Counting the bound states of the well 1/(e^r + 1)

In the continuum in three dimensions, H = −∇² + V(r) (ħ = 1, mass ½), with V(r) = −80/(e^r + 1). For E = 0, −5 and −12, limit the number N(ℓ) of levels below E with angular momentum ℓ, and the total Σ(2ℓ + 1)N(ℓ).

Limits and their constants are rounded outwards to the digits shown (lower ones down, upper ones up), before being turned into whole counts. The tables' limits and the percentages come from the printed numbers.

In t = ln r, N(ℓ) counts the levels of −d²/dt² − q below −λ², where λ = ℓ + ½ and q = r²(E − V). At E = 0, q = 80r²/(1 + e^r), which peaks at r ≈ 2.2. As q ≤ 38.63 ≤ 6.5², only ℓ ≤ 5 can count (Hardy). Each nodal interval needs its own share of ∫q₊^p dt, where q₊ = max(q, 0) (Bargmann for p = 1, otherwise Glaser–Martin–Grosse–Thirring):
∫q₊ dt ≈ 65.797, times 1/2, gives N ≤ 32.90/λ
∫q₊² dt ≈ 1746.8, times 3/16, gives N ≤ 327.6/λ³
∫q₊⁴ dt ≈ 1815600, times 945/8192, gives N ≤ 209500/λ⁷
∫√q₊ dt ≈ 15.766, times 2/π, gives N ≤ 10.04, as V is monotonic (Calogero–Cohn)
Solvable wells in t, with y ∝ r^b, give both limits. Pöschl and Teller's c + Ay/(1 + y)² has ⌈(√(A + b²/4) − 2√(λ² − c))/b − ½⌉ levels. A negative count means none. Interval arithmetic proves:
(a) Aimed at ℓ = 4, y = (r/2.1)^(5/4) allows q ≥ −60.98 + 392y/(1 + y)², so N ≥ ⌈15.347 − 8√(λ² + 60.98)/5⌉.
(b) Aimed at ℓ = 0, y = (r/1.8)² allows q ≥ −5.18 + 148y/(1 + y)², so N ≥ ⌈5.603 − √(λ² + 5.18)⌉.
(c) Aimed at ℓ = 4, y = (r/2.1)^(5/2) allows q ≤ 5.34 + 140y/(1 + y)², so N ≤ ⌈4.260 − 4√(λ² − 5.34)/5⌉ for λ² > 5.34.
(d) Aimed at ℓ = 0, y = (r/2.1)² allows q ≤ 0.03 + 160y/(1 + y)², so N ≤ ⌈5.845 − √(λ² − 0.03)⌉.
The table has the three integral limits that depend on λ, which are to be rounded down, and the lettered ones, which are to be rounded up. Then come the range that all the limits prove, Calogero and Cohn's included, and the true N from a validated node count.
ℓ | p=1 | p=2 | p=4 | (a) | (b) | (c) | (d) | proved | N
0 | 65.8 | 2630 | 26900000 | 2.82 | 3.27 | none | 5.38 | 4–6 | 5
1 | 21.94 | 97.1 | 12300 | 2.62 | 2.87 | none | 4.36 | 3–5 | 4
2 | 13.2 | 20.97 | 344 | 2.22 | 2.22 | 3.50 | 3.36 | 3–4 | 3
3 | 9.40 | 7.65 | 32.6 | 1.65 | 1.42 | 2.16 | 2.35 | 2–3 | 2
4 | 7.32 | 3.60 | 5.61 | 0.92 | 0.56 | 1.18 | 1.35 | 1–2 | 2
5 | 5.99 | 1.97 | 1.38 | 0.06 | −0.35 | 0.27 | 0.35 | 1 | 1
The total, 75, is bracketed by 4 + 9 + 15 + 14 + 9 + 11 = 62 and 6 + 15 + 20 + 21 + 18 + 11 = 91. For ℓ ≤ 5, Bargmann alone allows 374, and all the integrals 177. Numerically, as λ rises from ½, N drops at λ ≈ 0.87, 2.17, 3.39, 4.55 and 5.68. These have Σλ ≈ 16.66 and Σλ³ ≈ 327.3, which are 51% and 99.9% of their Lieb–Thirring limits, 32.90 and 327.6.

At E = −5, q = 80r²/(1 + e^r) − 5r², which peaks at r ≈ 1.6 and vanishes at 2.71. As q ≤ 21.64 ≤ 5.5², only ℓ ≤ 4 can count. The integrals are about 28.235, 422.36, 138630 and 9.0532, so N ≤ 14.12/λ, 79.20/λ³, 16000/λ⁷ and 5.77.
Morse's c + A(2y − y²) has ⌈(√A − √(λ² − c))/|b| − ½⌉ levels.
(a) Aimed at ℓ = 3, y = (r/1.6)^(5/4) allows q ≥ −6.15 + 27(2y − y²), so N ≥ ⌈3.656 − 4√(λ² + 6.15)/5⌉.
(b) Aimed at ℓ = 0, y = (r/1.6)^(3/2) allows q ≥ −0.84 + 22(2y − y²), so N ≥ ⌈2.626 − 2√(λ² + 0.84)/3⌉.
(c) Aimed at ℓ = 3, y = (r/1.5)³ allows q ≤ 4.92 + 68y/(1 + y)², so N ≤ ⌈2.294 − 2√(λ² − 4.92)/3⌉ for λ² > 4.92.
(d) Aimed at ℓ = 0, y = (r/1.2)^(5/2) allows q ≤ 0.14 + 108y/(1 + y)², so N ≤ ⌈3.687 − 4√(λ² − 0.14)/5⌉.
ℓ | p=1 | p=2 | p=4 | (a) | (b) | (c) | (d) | proved | N
0 | 28.3 | 634 | 2050000 | 1.63 | 1.92 | none | 3.43 | 2–4 | 3
1 | 9.42 | 23.5 | 937 | 1.33 | 1.45 | none | 2.53 | 2–3 | 2
2 | 5.65 | 5.07 | 26.3 | 0.83 | 0.85 | 1.53 | 1.71 | 1–2 | 1
3 | 4.04 | 1.85 | 2.49 | 0.22 | 0.21 | 0.49 | 0.91 | 1 | 1
4 | 3.14 | 0.87 | 0.43 | −0.46 | −0.44 | −0.31 | 0.10 | 0 | 0
The total, 21, is bracketed by 2 + 6 + 5 + 7 = 20 and 4 + 9 + 10 + 7 = 30.

At E = −12, q = 80r²/(1 + e^r) − 12r², which peaks at r ≈ 1.1 and vanishes at 1.73. As q ≤ 9.66 ≤ 3.5², only ℓ ≤ 2 can count. The integrals are about 11.653, 76.872, 4989.1 and 5.6845, so N ≤ 5.827/λ, 14.42/λ³, 575.6/λ⁷ and 3.62.
(a) Aimed at ℓ = 0, y = (r/1.1)^(3/2) allows q ≥ −0.56 + 9.6(2y − y²), so N ≥ ⌈1.565 − 2√(λ² + 0.56)/3⌉.
(b) Aimed at ℓ = 2, y = r⁴ allows q ≤ 2.93 + 30y/(1 + y)², so N ≤ ⌈0.958 − √(λ² − 2.93)/2⌉ for λ² > 2.93.
(c) Aimed at ℓ = 0, y = (r/0.87)^(5/2) allows q ≤ 0.08 + 44y/(1 + y)², so N ≤ ⌈2.200 − 4√(λ² − 0.08)/5⌉.
ℓ | p=1 | p=2 | p=4 | (a) | (b) | (c) | proved | N
0 | 11.7 | 116 | 73700 | 0.96 | none | 1.88 | 1–2 | 2
1 | 3.89 | 4.28 | 33.7 | 0.44 | none | 1.03 | 1–2 | 1
2 | 2.34 | 0.93 | 0.95 | −0.18 | 0.05 | 0.22 | 0 | 0
The total, 5, is bracketed by 1 + 3 = 4 and 2 + 6 = 8.